31 particles with the Gaussian core exp(−4r²) in a periodic 3D cell

31 identical classical particles lie in a periodic cell of volume 31, which is the primitive cell of an fcc lattice. They and their images interact by v(r) = exp(−4r²). Enclose e₀, the least value of the energy per particle e.

Bounds are rounded outwards (lower ones down, upper ones up). Gaps come from the printed bounds.

The edges are 3.526, 3.526, 3.526, and the wave exp(2πik·x) with indices (n₁ n₂ n₃) has k² = q/24.866, where q = 3n₁² + 3n₂² + 3n₃² − 2n₁n₂ − 2n₁n₃ − 2n₂n₃. Take Ewald's split v = s + w with s = v and w = 0, as this Gaussian is narrow, and let a hat denote the Fourier transform. Then e = b + ½ Σ s(r) + ½ Σ m ŵ(k). The first sum is over a particle's partners and images, averaged over particles, and the second over k ≠ 0, with m = |Σ exp(2πik·x)|²/961. The constant is b = [ŵ(0) − w(0)]/2 = 0. Both sums are nonnegative, so e₀ ≥ 0.

A Bravais lattice fits if its reciprocal basis has integer indices with determinant ±31. The best found are:
basis | q | first three r (partners) | ½ Σ s | e, at most
(1 0 3) (2 −1 −1) (2 4 3) | 24, 24, 35 | 0.952 (2), 1.061 (2), 1.12 (2) | 0.0520 | 0.0520
(1 0 3) (3 2 0) (0 3 2) | 24, 27, 27 | 0.972 (2), 1.011 (2), 1.085 (2) | 0.0528 | 0.0528
(2 2 3) (2 −1 −2) (1 2 −2) | 19, 35, 35 | 0.972 (2), 0.998 (2), 1.049 (2) | 0.0581 | 0.0581
(1 −1 −2) (2 −1 2) (2 4 1) | 20, 27, 35 | 0.931 (2), 1.061 (2), 1.079 (2) | 0.0592 | 0.0592
The best of 304 numerical descents is lower by 0.0105. A particle's nearest partners average 5.16 at 1.06–1.08, 2.06 at 1.10–1.11, 0.77 at 1.15, 0.52 at 1.17, 0.39 at 1.21 and 2.32 at 1.25, and its verified energy gives e₀ ≤ 0.0415.

Following Delsarte and Yudin, move a function g(x) = Σ g_k cos(2πk·x)/31 from the first sum to the second. Both stay nonnegative if g lies below s summed over images and g_k ≥ −ŵ(k), and the bound rises by [g₀ − g(0)]/2. Linear programs find g, and Taylor bounds on boxes prove the inequality. Gaps are relative to the 0.0415 between b and the upper bound. The relaxed (dual) optimum can give an unused wave an impossible m ≤ −0.002, and the first with k² < 5.5 is named.
q up to | waves | lower bound | gap | violated | seconds
8 | 26 | 0.0058 | 86% | m(2 2 1) = −0.081 | 0.2
16 | 64 | 0.0263 | 37% | m(3 2 2) = −0.083 | 0.2
27 | 168 | 0.0362 | 13% | m(4 3 1) = −0.12 | 0.4
59 | 530 | 0.0374 | 9.9% | m(5 5 3) = −0.35 | 2.1
91 | 940 | 0.0380 | 8.4% | m(6 6 5) = −0.012 | 3.3
120 | 1410 | 0.0381 | 8.2% | m(6 6 1) = −0.060 | 15
So 0.0381 ≤ e₀ ≤ 0.0415.

Some waves of the best certificate, with m averaged over those related by symmetry (uncertified; 0 means zero within the solvers' tolerance):
indices | number | q | k | g_k | m, relaxed | m, trial
(1 1 1) | 8 | 3 | 0.347 | 0.161 | 0 | 0.00036
(1 1 0) | 6 | 4 | 0.401 | 0.139 | 0 | 5×10⁻⁵
(2 1 1) | 12 | 8 | 0.567 | 0.0740 | 0 | 0.00075
(2 2 1) | 24 | 11 | 0.665 | 0.0441 | 0 | 0.00034
(2 2 2) | 8 | 12 | 0.695 | 0.0370 | 0 | 0.00096
(2 2 0) | 6 | 16 | 0.802 | 0.0167 | 0 | 0.00060
(3 2 2) | 24 | 19 | 0.874 | 0.00767 | 0 | 0.0030
(3 2 1) | 24 | 20 | 0.897 | 0.00556 | 0 | 0.0032
(3 3 2) | 24 | 24 | 0.982 | 0.0013 | 0 | 0.0014
(3 3 1) | 24 | 27 | 1.042 | 0 | 0.077 | 0.010
(3 3 3) | 8 | 27 | 1.042 | 0.00044 | 0 | 0.0028
(4 2 2) | 12 | 32 | 1.134 | 0 | 0.46 | 0.96
(4 3 2) | 48 | 35 | 1.186 | 0 | 0.11 | 0.00093
(3 3 0) | 6 | 36 | 1.203 | 0 | 0.052 | 0.011
(4 3 3) | 24 | 36 | 1.203 | 5.6×10⁻⁶ | 0 | 0.0001
(4 3 1) | 24 | 40 | 1.268 | 0.00025 | 0 | 0.0018
(4 4 3) | 24 | 43 | 1.315 | 0.00016 | 0 | 0.0001
Over all waves, and from unrounded values, the trial's ½ Σ (ŵ + g_k) m is 47% of the gap, with 10% from (2 1 1), and its pairs' s − g is the rest.

The infinite fcc crystal has e = 0.0390. That lies within the enclosure, so no frustration is proved.